Do 5pσ and 5fσ cross in CaH²⁰⁺?

An electron in ℝ³ has H = −½Δ − 20/r_A − 1/r_B in atomic units, with A and B fixed R apart. In ξ = (r_A+r_B)/R and η = (r_B−r_A)/R, the level 5pσ has axial angular momentum m = 0, 3 nodes in ξ and one node in η, and 5fσ has m = 0, one node in ξ and 3 nodes in η (the names are those of the united atom). Are their energies E(R) ever equal?

Bounds are rounded outwards (lower ones down, upper ones up). The column "apart by at least" and the percentage come from the printed bounds.

5pσ starts from charge 21's 5p as −441/50 − (1176/125)R². 4sσ and 5pσ never cross, so at large R they end at −25/2 (n = 4 on A) and −8 (n = 5 on A), 5pσ with parabolic numbers n₁ = 3, n₂ = 1. There it is about −8 − 1/R + 3/(4R²).
5fσ starts from charge 21's 5f as −441/50 − (56/125)R². 2sσ, 3pσ, 4dσ and 5fσ never cross, so at large R they end at −50 (n = 2 on A), −200/9 (n = 3 on A), −25/2 (n = 4 on A) and −8 (n = 5 on A), 5fσ with parabolic numbers n₁ = 1, n₂ = 3. There it is about −8 − 1/R − 3/(4R²).
These series put 5pσ lower at small R and 5fσ lower at large R.

With E = −2p²/R², 2r_Ar_B(H−E) is the sum of X = −∂(ξ²−1)∂ + p²(ξ²−1) − 21Rξ on ξ > 1 and Y = −∂(1−η²)∂ + p²(1−η²) − 19Rη on |η| < 1. 5pσ pairs X's fourth eigenvalue α with Y's second β, and 5fσ the second with the fourth. As α + β grows with p and vanishes at the level, a level is above a trial energy exactly when its α + β > 0 there. On Laguerre and Legendre series, X and Y are diagonal plus a sum of squares. Dropping the squares beyond a cut gives exact floors under α and β, and zeroing the coefficients beyond it gives ceilings.
At R = 0.17 and p = 0.3575, 5pσ has α ≤ −2.61 and β ≤ 2.59, so α + β ≤ −0.02; 5fσ has α ≥ −12.157 and β ≥ 12.179, so α + β ≥ 0.022. So 5pσ < −2(0.3575/0.17)² < 5fσ.
At R = 0.3 and p = 0.63, 5pσ has α ≥ −2.84 and β ≥ 2.88, so α + β ≥ 0.04; 5fσ has α ≤ −12.64 and β ≤ 12.57, so α + β ≤ −0.07. So 5fσ < −2(0.63/0.3)² < 5pσ.
Hence they cross between 0.17 and 0.3. At 0.3, cuts at N Laguerre and L Legendre terms give:
N | L | 5fσ | 5pσ | apart by at least | time
5 | 5 | [−9.14, −8.83] | [−12.64, −8.78] | overlap | 10 ms
6 | 5 | [−9.14, −8.83] | [−11.27, −8.78] | overlap | 10 ms
7 | 5 | [−9.14, −8.83] | [−10.21, −8.78] | overlap | 10 ms
8 | 5 | [−9.14, −8.83] | [−9.38, −8.78] | overlap | 10 ms
10 | 7 | [−8.8657, −8.8653] | [−8.7838, −8.7837] | 0.0815 | 10 ms

Bisecting [0.17, 0.3], with cuts that enclose each level to 1/30 of their difference before rounding:
R | 5pσ | 5fσ | lower | N, L (each the larger of the two levels')
0.25 | [−8.820, −8.819] | [−8.851, −8.850] | 5fσ | 11, 7
0.2 | [−8.855, −8.854] | [−8.839, −8.838] | 5pσ | 13, 7
0.22 | [−8.8415, −8.8414] | [−8.8431, −8.8430] | 5fσ | 12, 7
0.21 | [−8.8483, −8.8482] | [−8.8409, −8.8408] | 5pσ | 12, 7
0.215 | [−8.8449, −8.8448] | [−8.8420, −8.8419] | 5pσ | 12, 7
0.218 | [−8.84283, −8.84282] | [−8.84258, −8.84257] | 5pσ | 12, 8
0.219 | [−8.84216, −8.84213] | [−8.84280, −8.84279] | 5fσ | 12, 8
0.2185 | [−8.84249, −8.84248] | [−8.84269, −8.84268] | 5fσ | 12, 8
A crossing lies in [0.218, 0.2185], a range of 0.23%. The product RE falls as R grows, by the virial theorem, so the energy there is between 0.2185×(−8.8425)/0.218 ≥ −8.863 and 0.218×(−8.8428)/0.2185 ≤ −8.822, using long cuts for 5pσ's floor at 0.2185 and its ceiling at 0.218.

There, uncertified, 5pσ has kinetic energy 8.69, ⟨ξ⟩ = 4.28 and ⟨η⟩ = −0.08 in its eigenfunctions of X and Y, and 5fσ has 8.89, 7.55 and −0.09, so the slopes differ by 0.20/0.218 ≈ 0.92. Both have m = 0, yet the non-crossing rule fails, because α is a further conserved quantity: about −2.75 for 5pσ and −12.3 for 5fσ.

Since RE falls, on a stretch [x, y] the difference 5pσ − 5fσ is at least (y × 5pσ's floor at y − x × 5fσ's ceiling at x)/y:
on [0.488, 0.5], (0.488×8.96 − 0.5×8.67)/0.5 ≥ 0.0749;
on [0.476, 0.488], (0.476×8.95 − 0.488×8.68)/0.488 ≥ 0.0499;
on [0.465, 0.476], (0.465×8.94 − 0.476×8.69)/0.476 ≥ 0.0434;
on [0.455, 0.465], (0.455×8.94 − 0.465×8.69)/0.465 ≥ 0.0577;
on [0.4452, 0.455], (0.4452×8.93 − 0.455×8.7)/0.455 ≥ 0.0376;
on [0.436, 0.4452], (0.436×8.92 − 0.4452×8.7)/0.4452 ≥ 0.0356;
on [0.4274, 0.436], (0.4274×8.92 − 0.436×8.71)/0.436 ≥ 0.0340;
on [0.3, 0.3012], (0.3×8.865 − 0.3012×8.783)/0.3012 ≥ 0.0466.
With 29 more such stretches, not shown, that excludes a crossing from 0.3 to 0.5.